Exactly solvable pieces for the spin-1/2 Heisenberg model on a modulated square-octagon lattice, J = (1, 1/2, 3/4)

Spins 1/2 sit on an infinite square-octagon lattice with a periodic pattern of couplings. Its 2D cell has four sites (A1, A2, B1, B2), and A2(0,−1) is A2 shifted by (0,−1) cells. Each cell's six bonds form three symmetry classes:
class 1, J₁ = 1: A1–A2(0,−1) (making dimers)
class 2, J₂ = 1/2: A1–B1, A1–B2, A2–B1, A2–B2 (making squares)
class 3, J₃ = 3/4: B1–B2(−1,0) (making dimers)
H = Σ J Sᵢ·Sⱼ counts each bond once, with ħ = 1. Bound the ground-state energy per site, e.

Decimal bounds are rounded outwards (lower ones down, upper ones up). Gaps and percentages come from the printed numbers.

Let cₖ be the mean of ⟨S·S⟩ over class k. The classes have 1/4, 1 and 1/4 bonds per site, so e = (1/4)c₁ + (1/2)c₂ + (3/16)c₃. An operator inequality on a small piece, averaged over its symmetry copies, constrains c₁, c₂ and c₃ in any state. Minimizing e under such constraints gives a lower bound. A piece's sites are numbered as listed, and a sum of spins shares its letter with its quantum number.

Single bonds allow −3/4 ≤ c₁, c₂, c₃ ≤ 1/4, so e ≥ −45/64, with the optimum c = (−3/4, −3/4, −3/4).

Stars.
(a) On the two-arm star {A1, B1, A2(0,−1)}, K = S₂+S₃ and T = S₁+K give S₁·K = (1/2)T(T+1) − (1/2)K(K+1) − 3/8, with minimum −1 at (K, T) = (1, 1/2) (next 0 at (0, 1/2), then 1/2 at (1, 3/2)). Its bonds 1–3 (class 1) and 1–2 (class 2) give c₁ + c₂ ≥ −1, which the last optimum's −3/2 violates.
(b) The two-arm star {B1, A1, B2(−1,0)} has the levels of (a). Its bonds 1–2 (class 2) and 1–3 (class 3) give c₂ + c₃ ≥ −1, which the last optimum's −3/2 violates.
(c) On the three-arm star {A1, B1, B2, A2(0,−1)}, K = S₂+S₃+S₄ and T = S₁+K give S₁·K = (1/2)T(T+1) − (1/2)K(K+1) − 3/8, with minimum −5/4 at (K, T) = (3/2, 1) (next −3/4 at (1/2, 0), then 1/4 at (1/2, 1)). Its bonds 1–4 (class 1) and 1–2, 1–3 (class 2) give c₁ + 2c₂ ≥ −5/4, which the last optimum's −9/4 violates.
By (a), (b) and (c), e = (3/16)(c₁ + c₂) + (3/16)(c₂ + c₃) + (1/16)(c₁ + 2c₂) ≥ −3/16 − 3/16 − 5/64 = −29/64, now at c = (−3/4, −1/4, −3/4).

Complete multipartite pieces.
(d) On the square {A1, A2, B1, B2} (opposite corners first), K = S₁+S₂, L = S₃+S₄ and T = K+L give K·L = (1/2)T(T+1) − (1/2)L(L+1) − (1/2)K(K+1), with minimum −2 at (K, L, T) = (1, 1, 0) (next −1 at (1, 1, 1)). Its four bonds of class 2 give 4c₂ ≥ −2, which the last optimum's −1 satisfies.
They gain nothing, as c = (−3/4, −1/4, −3/4) still satisfies the one inequality kept for these pieces.

Trial states give upper bounds.
Put B1 and B2 down and A1 and A2 up, reversing with each step along the first or second axis. Then 1 of 1, 4 of 4 and 1 of 1 bonds are antiparallel, so c = (−1/4, −1/4, −1/4) and e ≤ −15/64 < −0.2343.
On each antiparallel bond, with i up and j down, now apply exp(−2iθ SˣᵢSʸⱼ), and write s = sin θ, u = cos θ. These gates commute, and a partner of spin S shortens a site's mean spin by u^(2S). Summing 2S over a site's partners gives m = 3. With g = uᵐ⁻¹, a gated bond's ⟨S·S⟩ is multiplied by gᵢgⱼ + s(gᵢ + gⱼ):
  c₁ = −(1/4)u⁴ − (1/2)su²
  c₂ = −(1/4)u⁴ − (1/2)su²
  c₃ = −(1/4)u⁴ − (1/2)su²
At s = 0.36, c ≈ (−0.3461, −0.3461, −0.3461) and e ≤ −0.3244.
Or isolate the bond {A1, A2(0,−1)} and the bond {B1, B2(−1,0)}, repeated in every cell. Rotation-averaged ground states make all other bonds vanish. So e ≤ (−3/4 − 9/16)/4 = −21/64 < −0.3281.

Each row keeps the pieces above it, except in the last column. Gaps run from the exact fractions above to the −21/64 of the product of pieces, relative to its magnitude.
pieces added | inequalities kept for these pieces (the strongest for each left side) | e ≥ | gap | e ≥ from these and single bonds
single bonds | 6 | −0.7032 | 114% | −0.7032
stars | 5 | −0.4532 | 38% | −0.4532
complete multipartite pieces | 1 | −0.4532 | 38% | −0.5782
The last column also rests on:
  for complete multipartite pieces, e = (1/4)c₁ + (3/16)c₃ + (1/8)(4c₂) ≥ −3/16 − 9/64 − 1/4 = −37/64
Of the inequalities kept in all rows together, two aren't printed above, as no bound in the table needs them.

So −0.4532 ≤ e ≤ −0.3281. The product of pieces, with c = (−3/4, 0, −3/4), leaves slack 1/4 in (a), 1/4 in (b) and 1/2 in (c). Multiplied by 3/16, 3/16 and 1/16, that is 37.5%, 37.5% and 25.0% of the gap of 1/8. With e ≤ −21/64, the inequalities above force c₁ ≤ 0.063; −0.500 ≤ c₂ ≤ 0.000; c₃ ≤ −0.083.